O(4) quantum rotors on the two-leg ladder

Each site of the infinite two-leg ladder has a unit vector n with 4 components, whose squared angular momentum L² has levels l(l + 2). A site has 2 leg bonds and 1 rung bond.
H = ½ Σ L_i² − 3 Σ_leg n_i·n_j − 3 Σ_rung n_i·n_j.
Bound the ground-state energy per site, e.

Bounds are rounded outwards (lower ones down, upper ones up). Gaps come from the printed bounds.

Write the coupling as −(9/2)n·γn, where the matrix γ has 1/3 on leg bonds and 1/3 on rung bonds. Then −1 ≤ γ ≤ 1, and dropping L² gives e ≥ −9/2. Next give each bond the share |γ_ij| of its ends' kinetic energy. Its ground state is rotation invariant, and there it is |γ_ij| times the pendulum L² − 9 cos θ, with cos θ = n_i·n_j, which is tridiagonal on the zonal harmonics C_l, since cos θ C_l = ((l + 2)C_(l+1) + l C_(l−1))/(2l + 2). Its off-diagonal entries are negative, so putting any positive numbers in place of the C_l bounds it by the least ratio of a row's value to its C_l. Successive ratios C_l/C_(l−1) = 0.441, 0.277, 0.187, 0.16, 1, 1, … give at least −3.972. The shares add up to ½ per site, so e ≥ −1.986.

Completing a square gives L_i² ≥ div F_i − F_i² for any tangent field F_i. For a matrix B = b(γ), let F_i be the part of (Bn)_i tangent to the sphere, and s = n_i·(Bn)_i. Then L_i² ≥ 3(B_ii − s) + s² − (Bn)_i², and s² − 3s ≥ −9/4. What is left of H is a quadratic form in unit vectors, which its extreme eigenvalue bounds, so
e ≥ (3/2) tr b − 9/8 − ½ max(b² + 9γ),
with the trace taken per site and the maximum over −1 ≤ γ ≤ 1. Closed walks, with steps u = 1/3 and v = 1/3, give tr γ² = 2u² + v² = 1/3, tr γ⁴ = 6u⁴ + 12u²v² + v⁴ = 19/81 and tr γ⁶ = 20u⁶ + 90u⁴v² + 30u²v⁴ + v⁶ = 47/243, while tr γ = tr γ³ = tr γ⁵ = 0.
b = 2.63 − 1.71γ has tr b = 2.63 and b² + 9γ = 6.9169 + 0.0054γ + 2.9241γ² ≤ 9.847, so e ≥ −2.104.
b = 3 − 1.75γ − 0.71γ² has tr b = 829/300 and b² + 9γ = 9 − 1.5γ − 1.1975γ² + 2.485γ³ + 0.5041γ⁴ ≤ 9.292, so e ≥ −1.626.
b = 3.03 − 1.49γ − 0.69γ² − 0.43γ³ has tr b = 2.8 and b² + 9γ = 9.1809 − 0.0294γ − 1.9613γ² − 0.5496γ³ + 1.7575γ⁴ + 0.5934γ⁵ + 0.1849γ⁶ ≤ 9.182, so e ≥ −1.516.
The spherical model's b = √(9.00263 − 9γ) has tr b ≥ 2.8067 by Gauss quadrature, so e ≥ −1.417.

From above, independent rotors with |ψ|² = exp(κ cos θ) have ⟨cos θ⟩ = m(κ) = I₂(κ)/I₁(κ) and energy (3/8)κm − (9/2)m². At κ = 4.7, m = 0.7032 and e ≤ −0.985. The bound from a Jastrow state, |ψ|² = exp(−0.42 × potential energy), is only −0.658. If |ψ|² is the distribution of the directions of correlated Gaussian vectors, the bound is only −0.934.

The table collects the lower bounds, by the degree of b. Gaps to −0.985 are relative to the best trial state's |e|, 0.985.
method | e ≥ | gap | seconds
single bonds | −1.986 | 102% | –
degree 1 | −2.104 | 114% | 0.005
degree 2 | −1.626 | 65% | 0.01
degree 3 | −1.516 | 54% | 0.007
degree 5 | −1.456 | 48% | 0.02
degree 8 | −1.433 | 45% | 0.06
square root | −1.417 | 44% | 0.2
So −1.417 ≤ e ≤ −0.985. Second-order perturbation theory gives −(9 + 1/2 × 9)/12 ≈ −1.125, which isn't excluded. Spin waves give −9/2 + 3/2 × 2.806 ≈ −0.29, above a trial state.

With the coupling scaled, and the better lower bound's gap relative to the size of the upper bound:
factor | e ≥ (bonds) | e ≥ (square root) | e ≤ | state | gap
1/8 | −0.0517 | −0.0237 | −0.0171 | Jastrow | 39%
1/4 | −0.196 | −0.097 | −0.064 | Jastrow | 52%
1/2 | −0.671 | −0.395 | −0.231 | Gaussian | 71%
2 | −5.17 | −4.18 | −3.60 | product | 16%
4 | −12.30 | −10.71 | −9.95 | product | 7.6%
16 | −59.97 | −56.30 | −54.94 | product | 2.5%